A two-dimensional exciton near a dielectric interface in a magnetic field

At the distance d = 1 begins a medium with 9 times the permittivity, so v = 1/r − 0.8/√(r² + 4). In excitonic units the relative motion in the continuum plane has H = −½∇² + V, with V = −v + 0.005r² for equal masses and zero pseudomomentum in a field B = 0.2. Enclose E, the third level with angular momentum m = 1.

Bounds are rounded outwards (lower ones down, upper ones up), and coefficients so as to raise the parabola. Gaps and percentages come from the printed numbers.

On radial functions, with measure r dr, H = −½(d²/dr² + (1/r)d/dr) + 0.5/r² + V. Near 0, v ≈ 1/r − 0.4, and far out v ≈ 0.2/r + 1.6/r³. Since V ≥ −1/r, the Coulomb level with two nodes, n = 7/2, gives E ≥ −1²/(2·3.5²) = −2/49. V is concave in r², so it lies below the parabola −0.0463 + 0.005288r² that touches at r = 7.8. Its frequency is ω = √0.010576, so E ≤ −0.0463 + 6ω ≤ 0.5708.

Some values, each from the unrounded v:
r | r·v | V | parabola
0.2 | 0.920 | −4.60 | −0.0461
0.7 | 0.736 | −1.05 | −0.0437
2 | 0.434 | −0.197 | −0.0251
3 | 0.334 | −0.0665 | 0.00129
5 | 0.257 | 0.0736 | 0.0859
7 | 0.231 | 0.212 | 0.213
10 | 0.216 | 0.478 | 0.483
20 | 0.204 | 1.99 | 2.07
30 | 0.202 | 4.49 | 4.71

Temple's E ≥ ⟨H⟩ − variance/(ρ − ⟨H⟩) needs a floor ρ under all but three levels of m = 1. Counting nodes in a staircase below V gives ρ = 0.698.

Lehmann's and Ritz's bounds from r (1 + (α − 2/3)r)exp(−αr), with a geometric sequence of α chosen afresh in each row. The moments (uncertified) are Ritz's, and the variance is that of the mixture with the highest Temple bound. Gaps are relative to the last ⟨v⟩.
functions | first α | ratio | ⟨r⟩ | ⟨v⟩ | variance | lower | upper | gap/⟨v⟩ | seconds, given the α
3 | 0.63 | 1.2 | 4.77 | 0.290 | 0.0098 | 0.29 | 0.59 | 2.8 | 0.02
4 | 0.7 | 1.2 | 6.94 | 0.118 | 0.015 | 0.441 | 0.529 | 0.81 | 0.02
5 | 0.7 | 1.3 | 6.54 | 0.125 | 0.012 | 0.456 | 0.520 | 0.59 | 0.03
7 | 0.6 | 1.2 | 6.79 | 0.111 | 0.0032 | 0.494 | 0.508 | 0.13 | 0.03
10 | 0.7 | 1.2 | 6.68 | 0.109 | 5.2e-4 | 0.5014 | 0.5037 | 0.021 | 0.04
14 | 0.3 | 1.2 | 6.66 | 0.109 | 6.8e-5 | 0.50287 | 0.50306 | 0.0017 | 0.06
19 | 0.3 | 1.2 | 6.66 | 0.109 | 1.2e-5 | 0.502997 | 0.503044 | 4.3e-4 | 0.07

So 0.502997 ≤ E ≤ 0.503044. Half of the variance comes from r < 9.5 with three functions, and from r < 12 with 19. Relative to ⟨v⟩, the earlier lower bound falls short of the best upper one by 499% (Coulomb).

Varying d:
d | parabola | lower | upper
0.35 | 0.5738 | 0.53974 | 0.54022
0.7 | 0.5725 | 0.51800 | 0.51827
1 | 0.5708 | 0.50299 | 0.50305
1.4 | 0.5678 | 0.48761 | 0.48774
2.8 | 0.5536 | 0.45404 | 0.45412